Lower bounds from smaller clusters, for charges (+3, −2, −1, −1) of masses (10, 1.5, 1, 1) in a plane

Four point charges move in a continuous plane, with H = Σ pᵢ²/2mᵢ + Σᵢ<ⱼ qᵢqⱼ/rᵢⱼ and ħ = 1. Particles 1 to 4 have charges +3, −2, −1, −1 and masses 10, 1.5, 1, 1. E is the bottom of the spectrum, at zero total momentum, with identical particles symmetric in space. Labels such as 12 name groups of particles. Bound E by splitting H.

Bounds are rounded outwards (lower ones down, upper ones up). Gaps, and percentages of them, come from the printed numbers.

If H is split into pieces, E is at least the sum of their ground energies. An attraction −g/r with kinetic energy νk²/2, where the momentum k is conjugate to the separation, has the ground energy −2g²/ν. An isolated pair has ν = 1/mᵢ + 1/mⱼ:
attracting pairs | g | ν | energy alone
12 | 6 | 23/30 | −93.91
13, 14 | 3 | 1.1 | −16.36

Drop the repulsions (23, 24, 34) and divide each particle's kinetic energy equally among its attractions. Rounded down, the pairs get ν₁₂ = 0.7; ν₁₃ = ν₁₄ = 31/30, so E ≥ −2[36/0.7 + 2 × 9/(31/30)] ≥ −137.70. Better, particle 1 gives all to 12. Then ν₁₂ = 23/30; ν₁₃ = ν₁₄ = 1, and E ≥ −2[36/(23/30) + 2 × 9/1] ≥ −129.92.

At zero total momentum p₁ can be eliminated, and any combination Σcₙpₙ with cⱼ − cᵢ = 1 (and c₁ = 0) is conjugate to the separation of i and j. A semidefinite program picks
k₁₂ = p₂ + 0.11p₃ + 0.11p₄, ν₁₂ = 0.761
k₁₃ = 0.01p₂ + p₃ + 0.04p₄, ν₁₃ = 1.082
k₁₄ = 0.01p₂ + 0.04p₃ + p₄, ν₁₄ = 1.082
To three decimals, Σνk² is 0.761p₂² + 1.093p₃² + 1.093p₄² + 0.19p₂·p₃ + 0.19p₂·p₄ + 0.192p₃·p₄, and twice the kinetic energy is 0.767p₂² + 1.1p₃² + 1.1p₄² + 0.2p₂·p₃ + 0.2p₂·p₄ + 0.2p₃·p₄. Unrounded, the latter minus the former is positive semidefinite. So E ≥ −2[36/0.761 + 2 × 9/1.082] ≥ −127.89.

A triple can also keep part of a repulsion. Each takes a positive part of the kinetic form, which fixes its three ν (rounded here, with their shares of the isolated values; the rest of each is spent in triples that lack that pair). Its energy is at least inf (hφ)/φ for its Hamiltonian h and any φ > 0 (Barta). Here log φ is a polynomial of 255 terms in compactified distances, and Bernstein expansions verify the infimum. With optimized shares:
123 (and likewise 124): potential −3/r₁₂ − 2.19/r₁₃ + 2/r₂₃, with ν₁₂ = 0.3833 (50%), ν₁₃ = 0.5491 (50%), ν₂₃ = 0.7519 (45%). Its pair 12 alone would have −46.96, and the triple is above −47.556.
134: potential −0.81/r₁₃ − 0.81/r₁₄ + 1/r₃₄, with ν₁₃ = 0.5507 (50%), ν₁₄ = 0.5507 (50%), ν₃₄ = 0.9102 (46%). Its pair 13 alone would have −2.383, and the triple is above −2.413.
So E ≥ −2 × 47.556 − 2.413 ≥ −97.53.

From above, 200 correlated Gaussians give E ≤ −96.62, in ball arithmetic. Relative to that energy:
pieces | E ≥ | gap | seconds
pairs, equal shares | −137.70 | 43% | –
pairs, tuned shares | −129.92 | 34% | –
pairs, mixed momenta | −127.89 | 32% | 0.02
triples | −97.53 | 0.94% | 68
Thus −97.53 ≤ E ≤ −96.62, from the row for triples. Triples close 97% of the gap that pairs leave.

The rest is uncertified. The triples' own trial energies add up to −96.99, so up to about 59% of their gap comes from bounding them, and the rest from the splitting. With the repulsions dropped, the best triples would give about −127. In the Gaussian state the repulsion is 12.6 (23, 24) and 1.41 (34), or 45% of the pairs' gap of 31.27. Each triple's mean in that state exceeds its bound. The last column is the loss, relative to |E|, of the best splitting without that triple and its copies.
triple | mean | excess, over all copies | loss without it
123 (×2) | −47.208 | 0.696 | 25%
134 | −2.214 | 0.199 | 1.8%

The relaxations' optimal ⟨1/r⟩, beside the Gaussian state's:
pairs | coupling | pairs' optimum | triples' optimum | Gaussians
12 | −6 | 31.5 | 31 | 31.1
13, 14 | −3 | 11.1 | 3.6 | 3.45
23, 24 | +2 | dropped | 3.1 | 3.14
34 | +1 | dropped | 1.1 | 1.41